Temple and Schur bounds for Ni₃Cu₂ as a strip of 3 edge-sharing triangles

Sites 1, 3, 5 are Ni²⁺ (s = 1); sites 2, 4 are Cu²⁺ (s = 1/2). H = Σ J Sᵢ·Sⱼ over 7 bonds (model values, cm⁻¹):
J = 60 on 1–2, 2–3, 3–4, 4–5
J = 40 on 2–4
J = 7 on 1–3
J = 6 on 3–5
Bound E(S), the lowest energy of total spin S, and find the ground state's spin.

Bounds are rounded outwards (lower ones down, upper ones up), and the squared elements w and the terms of Schur's sum are rounded up. Errors and differences come from the printed numbers.

With S(…) summing spins, H is H₀ = 7 S₁·S₃ + 60 S(1,3)·S₂ + 60 S(1,2,3,5)·S₄ plus V = −60 S₁·S₄ − 20 S₂·S₄ + 6 S₃·S₅. If S(1,3), S(1,2,3) and S(1,2,3,5) have spins a, b and c, H₀ has Kambe's levels ε = −26.5 a(a+1) + 30 b(b+1) − 30 c(c+1) + 30 S(S+1) − 59. Piece by piece,
  −60 S₁·S₄ ≥ −60×1×(1/2) = −30
  −20 S₂·S₄ ≥ −20×(1/2)×(1/2) = −5
  6 S₃·S₅ ≥ −6×1×(1 + 1) = −12
So V ≥ −30 − 5 − 12 = −47.

By Weyl, a sector's nth level is at least its nth ε − 47; ρ is this bound for n = 2. Its first Kambe state has ⟨H⟩ = η ≥ E, where each bond of V adds J × projection factors × the dot product of the groups it joins. V's squared elements w to other states follow from 6j symbols, and only nonzero ones are listed. Temple gives E ≥ η − Σw/(ρ − η) if η < ρ. The Schur complement gives E ≥ L if L < ρ and Σ w/(ε − 47 − L) ≤ η − L.

S = 2, 8 multiplets: (a, b, c) = (2, 3/2, 5/2) at ε = −188, (1, 3/2, 5/2) at −82, (2, 3/2, 3/2) at −38, (2, 5/2, 5/2) at −38, …
  η = −188 − 60×(9/25)×(−7/4) − 20×(−3/25)×(−7/4) + 6×(3/5)×(3/2) = −149, and ρ = −129.
  To (1, 3/2, 5/2) at −82: w = (−7×60 + 10×6)²×1/2000 = 64.8
  To (2, 3/2, 3/2) at −38: w = (−3×60 + 20)²×9/625 = 368.64
  To (2, 5/2, 5/2) at −38: w = (−60 + 2×20 − 5×6)²×7/1250 = 14
  To (1, 1/2, 3/2) at −22: w = 60²×1/4 = 900
  To (1, 3/2, 3/2) at 68: w = 60²×1/125 = 28.8
  To (2, 5/2, 3/2) at 112: w = (−60 + 2×20)²×1/2500 = 0.16
  Temple: E ≥ −149 − 1376.4/20 ≥ −217.9.
  Schur: L = −165.1 works, as 64.8/36.1 + 368.64/80.1 + 14/80.1 + 900/96.1 + 28.8/186.1 + 0.16/230.1 ≤ 1.796 + 4.603 + 0.175 + 9.366 + 0.155 + 0.001 = 16.096 ≤ 16.1.

S = 1, 9 multiplets: (a, b, c) = (2, 3/2, 3/2) at ε = −158, (1, 1/2, 3/2) at −142, (0, 1/2, 3/2) at −89, (2, 3/2, 1/2) at −68, …
  η = −158 − 60×(11/25)×(−5/4) − 20×(−11/75)×(−5/4) + 6×(3/5)×(−1) = −1984/15, between −132.27 and −132.26, and ρ = −189.
  To (1, 1/2, 3/2) at −142: w = (−60 + 3×6)²×25/324 < 136.2
  To (2, 3/2, 1/2) at −68: w = (−3×60 + 20)²×1/45 < 568.9
  To (1, 1/2, 1/2) at −52: w = 60²×25/162 < 555.6
  To (1, 3/2, 3/2) at −52: w = (−11×60 − 12×6)²×1/6480 < 82.69
  To (2, 5/2, 3/2) at −8: w = (−60 + 2×20 − 3×6)²×1/100 = 14.44
  To (1, 3/2, 1/2) at 38: w = 60²×1/81 < 44.45
  Temple fails, as η ≥ ρ.
  Schur: L = −192.1 works, as 136.2/3.1 + 568.9/77.1 + 555.6/93.1 + 82.69/93.1 + 14.44/137.1 + 44.45/183.1 ≤ 43.94 + 7.38 + 5.97 + 0.89 + 0.11 + 0.25 = 58.54 ≤ 59.83.

S = 0, 4 multiplets: (a, b, c) = (2, 3/2, 1/2) at ε = −128, (1, 1/2, 1/2) at −112, (0, 1/2, 1/2) at −59, (1, 3/2, 1/2) at −22.
  η = −128 − 60×(−3/4) − 20×(−1/3)×(−3/4) + 6×(3/5)×(−5/2) = −97, and ρ = −159.
  To (1, 1/2, 1/2) at −112: w = (−60 + 6)²×5/18 = 810
  To (1, 3/2, 1/2) at −22: w = (−60 − 2×6)²×5/144 = 180
  Temple fails, as η ≥ ρ.
  Schur: L = −170.4 works, as 810/11.4 + 180/101.4 ≤ 71.06 + 1.78 = 72.84 ≤ 73.4.

Diagonalization certifies −159.2302 ≤ E(2) ≤ −159.2301. Errors from that upper end, relative to η − E ≈ −149 + 159.2301 = 10.2301, with Schur and Ritz keeping the lowest Kambe states exactly:
  Weyl: ≥ −235 (741%)
  Temple: ≥ −217.9 (574%)
  1 state: ≥ −165.1 (57%), ≤ −149 (100%)
  2 states: ≥ −164.1 (48%), ≤ −149.6 (94%)
  4 states: ≥ −161.8 (25%), ≤ −153.5 (56%)
  5 states: ≥ −159.245 (0.15%), ≤ −159.165 (0.64%)
  7 states: ≥ −159.2302 (<0.01%), ≤ −159.2298 (<0.01%)

For other spins Weyl gives E(3) ≥ −115 from (2, 5/2, 7/2), E(4) ≥ 125 from (2, 5/2, 7/2). That leaves S = 0, 1 and 2 open. With every sector diagonalized, E(2) ≤ −159.2301 and any other spin has E ≥ −153.49, so 2 is lowest, by at least 5.7401 cm⁻¹.